A particle in a polyomino of 18 squares

· · · · · A · ·
· · · B C D · ·
E F G H I J K L
M N O P Q · · ·
· · · R · · · ·

A to R are unit squares. Bound the lowest eigenvalue λ of the continuum −∇² in the lettered region, with ψ = 0 on its walls. How is the kinetic energy shared between the directions?

Bounds, including the ranges in percent, are rounded outwards (lower ones down, upper ones up). Gaps and those ranges come from the printed bounds.

Enlarging the region lowers λ, so the enclosing 8×5 box gives λ ≥ π²(1/64 + 1/25) ≥ 0.5489. Rounding it into a disc of the same area 18 also lowers it (Faber–Krahn), so λ ≥ 2.4048²π/18 ≥ 1.009. Along a wall-to-wall chord of length ℓ, the kinetic energy is at least π²/ℓ² per unit probability. Summed over the axis-parallel chords through a point, 1/ℓ² is 1/64 + 1/16 = 5/64 in H; 1/25 + 1/16 = 41/400 in P; 1/64 + 1/9 = 73/576 in I and J; 1/25 + 1/9 = 34/225 in Q; 1/16 + 1/9 = 25/144 in B; 1/9 + 1/9 = 2/9 in C and D; and no less in A, E, F, G, K, L, M, N, O and R. So λ ≥ 5π²/64 ≥ 0.7710.

The inscribed 5×2 rectangle EFGHIMNOPQ gives λ ≤ 29π²/100 ≤ 2.863. A better trial state mixes the normalized ground states of four rectangles, each extended by zero: u₁ on EFGHIMNOPQ (5×2, level 2.863), u₂ on BCDHIJ (3×2, level 3.565), u₃ on BCHIPQ (2×3, level 3.565) and u₄ on BHPR (1×4, level 10.49). Where they overlap, (∫uᵢuⱼ, ∫∇uᵢ·∇uⱼ) is (0.105, −0.308) for u₁u₂; (0.369, 0.551) for u₁u₃; (0.387, 0.392) for u₁u₄; (0.656, 1.44) for u₂u₃; (0.214, 0.369) for u₂u₄; (0.534, 1.65) for u₃u₄. These are rounded to the safe side, and ψ = 10u₁ + 5u₂ + 3u₃ + u₄ has ∫ψ² ≥ 200.404 and ∫|∇ψ|² ≤ 484.89, so λ ≤ 2.420.

Hersch's method gives each shared edge its own number p, and adds p∫ψ² over that edge to the energy on one side and −p∫ψ² on the other, which changes nothing in total. Each square then separates into intervals with these Robin coefficients at their ends (∞ at walls), and λ is at least the lowest square's level. The table gives each interval's two coefficients and its ground state, with rounded constants and coordinates measured within the square, and adds up the exact levels, each rounded down.

square | x ends: ground state | y ends: ground state | level ≥
A | (∞, ∞): sin(πx) | (−2.8, ∞): sinh(2.78(1−y)) | 9.869 − 7.720 = 2.149
B | (∞, −0.1): sin(1.50x) | (−1.1, ∞): sinh(0.553(1−y)) | 2.263 − 0.307 = 1.956
C | (0.1, 0.5): cos(0.734x − 0.14) | (−0.5, ∞): sin(1.17(1−y)) | 0.538 + 1.358 = 1.896
D | (−0.5, ∞): sin(1.17(1−x)) | (−0.5, 2.8): sin(0.708(1−y) + 0.25) | 1.358 + 0.501 = 1.859
E | (∞, −1.1): sinh(0.553x) | (0, ∞): cos(πy/2) | −0.307 + 2.467 = 2.160
F | (1.1, −0.8): sinh(0.727x + 0.79) | (0, ∞): cos(πy/2) | −0.529 + 2.467 = 1.938
G | (0.8, −0.8): exp(0.8x) | (0.1, ∞): sin(1.63(1−y)) | −0.640 + 2.663 = 2.023
H | (0.8, 0.1): cos(0.863x − 0.75) | (0.3, 1.1): cos(1.07y − 0.27) | 0.744 + 1.148 = 1.892
I | (−0.1, 1.3): cos(0.868x + 0.11) | (0.8, 0.5): cos(1.08y − 0.64) | 0.752 + 1.155 = 1.907
J | (−1.3, 2.8): sinh(1.21(1−x) + 0.46) | (∞, 0.5): sin(1.84y) | −1.469 + 3.373 = 1.904
K | (−2.8, 2.8): exp(−2.8x) | (∞, ∞): sin(πy) | −7.840 + 9.869 = 2.029
L | (−2.8, ∞): sinh(2.78(1−x)) | (∞, ∞): sin(πy) | −7.720 + 9.869 = 2.149
M | (∞, −1.1): sinh(0.553x) | (∞, 0): sin(πy/2) | −0.307 + 2.467 = 2.160
N | (1.1, −0.8): sinh(0.727x + 0.79) | (∞, 0): sin(πy/2) | −0.529 + 2.467 = 1.938
O | (0.8, −0.6): sinh(0.513x + 0.76) | (∞, −0.1): sin(1.50y) | −0.263 + 2.263 = 2.000
P | (0.6, 0.5): cos(1.00x − 0.54) | (2.8, −0.3): sin(0.938y + 0.32) | 1.004 + 0.879 = 1.883
Q | (−0.5, ∞): sin(1.17(1−x)) | (∞, −0.8): sin(0.759y) | 1.358 + 0.576 = 1.934
R | (∞, ∞): sin(πx) | (∞, −2.8): sinh(2.78y) | 9.869 − 7.720 = 2.149

Hence λ ≥ 1.859, set by D. Subdividing tightens this. Each row below uses the optimal p on its grid for the lower bound, and Rayleigh–Ritz with piecewise biquadratic functions for the upper one. Graded parts grow as 1:3:5:… from both ends.

parts per side | numbers p | functions | lower | upper | gap/upper | time
1 | 23 | 47 | 1.920 | 2.145 | 10% | 8 ms
2 equal | 118 | 237 | 2.000 | 2.122 | 5.7% | 30 ms
4 equal | 524 | 1049 | 2.055 | 2.112 | 2.7% | 50 ms
8 equal | 2200 | 4401 | 2.082 | 2.108 | 1.2% | 0.4 s
8 graded | 2200 | 4401 | 2.092 | 2.106 | 0.66% | 0.2 s
16 graded | 9008 | 18017 | 2.1015 | 2.1053 | 0.18% | 1.2 s

The certificate's 1.859 closes 78% of the gap between Faber–Krahn's 1.009 and the upper bound 2.1053.

Let T be the ground state's kinetic energy along the x axis. Multiplying that term by t is the same as dividing lengths along the axis by √t, and the new level is at most 2.1053 + (t − 1)T.

t | lower | upper | hence
0.25 | 1.3412 | 1.3451 | T ≤ 1.02
0.64 | 1.8015 | 1.8071 | T ≤ 0.844
0.81 | 1.9519 | 1.9579 | T ≤ 0.808
1.21 | 2.2422 | 2.2490 | T ≥ 0.651
1.44 | 2.3820 | 2.3890 | T ≥ 0.628
4 | 3.4945 | 3.5030 | T ≥ 0.463

With 2.1015 ≤ λ ≤ 2.1053, T is 30% to 39% of λ along x (the best trial state has 34.6%).